Lehmann's bounds on three ¹Σg⁺ levels of H₅³⁺ (line, R = 1.25 bohr)

Two electrons move in the continuum around fixed nuclei: H(1), H(2), H(3), H(4) and H(5) lie on a line in that order, with spacing R, where R = 1.25. In atomic units Ĥ = h₁ + h₂ + 1/r₁₂, with h = −∇²/2 − 1/r_H(1) − 1/r_H(2) − 1/r_H(3) − 1/r_H(4) − 1/r_H(5). Energies omit the nuclear repulsion, 4·1/1.25 + 3·1/2.5 + 2·1/3.75 + 1/5 ≈ 5.133. The point group is D∞h, of whose rotations about the z axis only multiples of 45° are used to sort the states. In the sector ¹Σg⁺ (totally symmetric), the levels are E₀ ≤ E₁ ≤ …, with each multiplet counted once. Enclose the lowest few together.

Energy bounds are rounded outwards (lower ones and ρ down, upper ones up), and certified gaps are rounded up. Heights above E₀ and their percentages come from the printed bounds.

The states of h below −0.595 are counted by the eigenvalues above 1 of its Birman–Schwinger kernel. Expanding that in 1425 Sturmians, with a bound on the rest, shows that eigenvalue number 29 is at most 0.983, so there are only 28: 6×σg + 4×σu + 3×πu + 2×πg + 2×δg + δu + φu. Gaussian orbitals |i⟩ approximate those, and πu + σu + 2×σg + πg more allow for correlation. Bounds on their residuals prove h ≥ Σ eᵢ|i⟩⟨i| − 0.595(1 − P), where P projects on all 35. These are the main ones used below, with their radius about the centre of charge, their mean inverse distance from each kind of centre (which shows where they sit) and their e:

orbital | √⟨r²⟩ | ⟨1/r_H(1)⟩ | ⟨1/r_H(2)⟩ | ⟨1/r_H(3)⟩ | e
1σg | 1.35 | 0.46 | 0.86 | 1.15 | −2.8696
1σu | 1.96 | 0.62 | 0.85 | 0.62 | −2.4248
2σg | 2.36 | 0.70 | 0.59 | 0.72 | −1.9210
2σu | 2.9 | 0.60 | 0.58 | 0.51 | −1.3907
3σg | 2.9 | 0.32 | 0.43 | 0.45 | −1.2494
4σg | 3.9 | 0.37 | 0.41 | 0.49 | −0.9634

Without repulsion a configuration has its bare energy, the sum of its e. A state with an electron outside P is only known to lie above −2.8696 − 0.595 = −3.4646, a ceiling on every bound from these orbitals. Bazley's projection restores part of the repulsion: by Cauchy–Schwarz, 1/r₁₂ is at least the operator that is (Q r₁₂ Q)⁻¹ on a set Q of configurations and 0 elsewhere, so that replacement lowers every level.

Alone in Q, a configuration is lifted by 1/⟨r₁₂⟩, which is less than its true ⟨1/r₁₂⟩, while the others stay at their bare energies. The lowest few are:

sector | configuration | bare | ⟨r₁₂⟩ | bare + 1/⟨r₁₂⟩ | ⟨1/r₁₂⟩
¹Σg⁺ | (1σg)² | −2.8696 − 2.8696 = −5.7392 | 1.723 | −5.16 | 0.778
¹Σg⁺ | (1σu)² | −2.4248 − 2.4248 = −4.8496 | 2.441 | −4.44 | 0.621
¹Σg⁺ | 1σg 2σg | −2.8696 − 1.9210 = −4.7906 | 2.370 | −4.37 | 0.652
¹Σg⁺ | 1σg 3σg | −2.8696 − 1.2494 = −4.1190 | 2.990 | −3.78 | 0.429
¹Σg⁺ | (2σg)² | −1.9210 − 1.9210 = −3.8420 | 2.912 | −3.50 | 0.541
¹Σg⁺ | 1σg 4σg | −2.8696 − 0.9634 = −3.8330 | 3.768 | −3.57 | 0.412
¹Σg⁺ | 1σu 2σu | −2.4248 − 1.3907 = −3.8155 | 2.950 | −3.48 | 0.570

That projection supplies a ρ ≤ Eₙ. Take the lowest n Ritz functions ψ of K correlated Gaussians, with upper bounds λ and residuals r = (Ĥ − λ)ψ. If their matrix of (Ĥ − x)(Ĥ − ρ) has k negative eigenvalues, then at least k levels lie between x and ρ, so Eₙ₋ₖ > x. That is Lehmann's bound. Even with half its kinetic energy, h is certified to stay above −3.7. So with T the electrons' kinetic energy and any s > 0, Ĥ + c ≥ (T + s)/2 for c = 7.4 + s/2. Dividing the product by Ĥ + c gives a weighted bound, in which (ρ + c)μ takes the place of ‖r‖² when x is near λ, for a certified μ ≥ 2⟨r|(T + s)⁻¹|r⟩. For comparison, "one by one" estimates the gap from applying that to single functions from the top down, each taking as its ρ the better of the result for the level above and Bazley's bound on it.

¹Σg⁺ has 8·9/2 (σg⊗σg) + 5·6/2 (σu⊗σu) + 4·5/2 (πu⊗πu) + 3·4/2 (πg⊗πg) + 2·3/2 (δg⊗δg) + 1·2/2 (δu⊗δu) + 1·2/2 (φu⊗φu) = 72 configurations. With Q made from the lowest orbitals:

orbitals | size of Q | E₀ ≥ | E₁ ≥ | E₂ ≥ | E₃ ≥
1 | 1 | −5.1589 | −4.8496 | −4.7906 | −4.1190
2 | 2 | −5.1447 | −4.7906 | −4.3943 | −4.1190
3 | 4 | −5.1300 | −4.4321 | −4.2050 | −4.1190
5 | 5 | −5.1251 | −4.4307 | −4.2050 | −4.1190
7 | 10 | −5.1171 | −4.4117 | −4.2014 | −3.8330
12 | 16 | −5.1148 | −4.4057 | −4.1826 | −3.7707
18 | 29 | −5.1115 | −4.4041 | −4.1755 | −3.7597
28 | 45 | −5.1102 | −4.4004 | −4.1711 | −3.7593
31 | 54 | −5.1045 | −4.3957 | −4.1691 | −3.7578
35 | 72 | −5.0970 | −4.3876 | −4.1584 | −3.7501

Take n = 3, ρ = −3.751, s = 2 and c = 8.4. In brackets is each Ritz value's gap to its weighted lower bound, with both rounded outwards:

K | λ₀ | λ₁ | λ₂ | seconds
12 | −5.051 (0.204) | −4.324 (0.774) | −4.061 (0.731) | 0.7
24 | −5.070 (0.055) | −4.352 (0.154) | −4.103 (0.291) | 1.9
48 | −5.076 (0.011) | −4.360 (0.037) | −4.112 (0.075) | 4.7
96 | −5.0771 (0.0019) | −4.3619 (0.0051) | −4.115 (0.011) | 13
192 | −5.07733 (0.00019) | −4.36218 (0.00055) | −4.1154 (0.0014) | 45
384 | −5.077351 (0.000020) | −4.362209 (0.000054) | −4.11552 (0.00015) | 190

At K = 384, the certified gaps compare with the estimates from the matrix's diagonal alone:

level | ‖r‖²/(ρ − λ) | unweighted gap | μ(ρ + c)/(ρ − λ) | weighted gap | one by one
E₀ | 0.0329/1.326351 ≈ 0.025 | 0.025 | 5.42×10⁻⁶·4.649/1.326351 ≈ 1.9×10⁻⁵ | 0.000020 | 3.1×10⁻⁵
E₁ | 0.0333/0.611209 ≈ 0.054 | 0.055 | 7.00×10⁻⁶·4.649/0.611209 ≈ 5.3×10⁻⁵ | 0.000054 | 0.00012
E₂ | 0.0331/0.36452 ≈ 0.091 | 0.091 | 1.04×10⁻⁵·4.649/0.36452 ≈ 0.00013 | 0.00015 | 0.00013

level | leading configurations (uncertified) | best enclosure | height above E₀
E₀ | (1σg)² 89% | [−5.077371, −5.077351] | —
E₁ | (1σu)² 57%, 1σg 2σg 28% | [−4.362263, −4.362209] | [0.715088, 0.715162] (±0.0052%)
E₂ | 1σg 2σg 59%, (1σu)² 30% | [−4.11567, −4.11552] | [0.961681, 0.961851] (±0.0088%)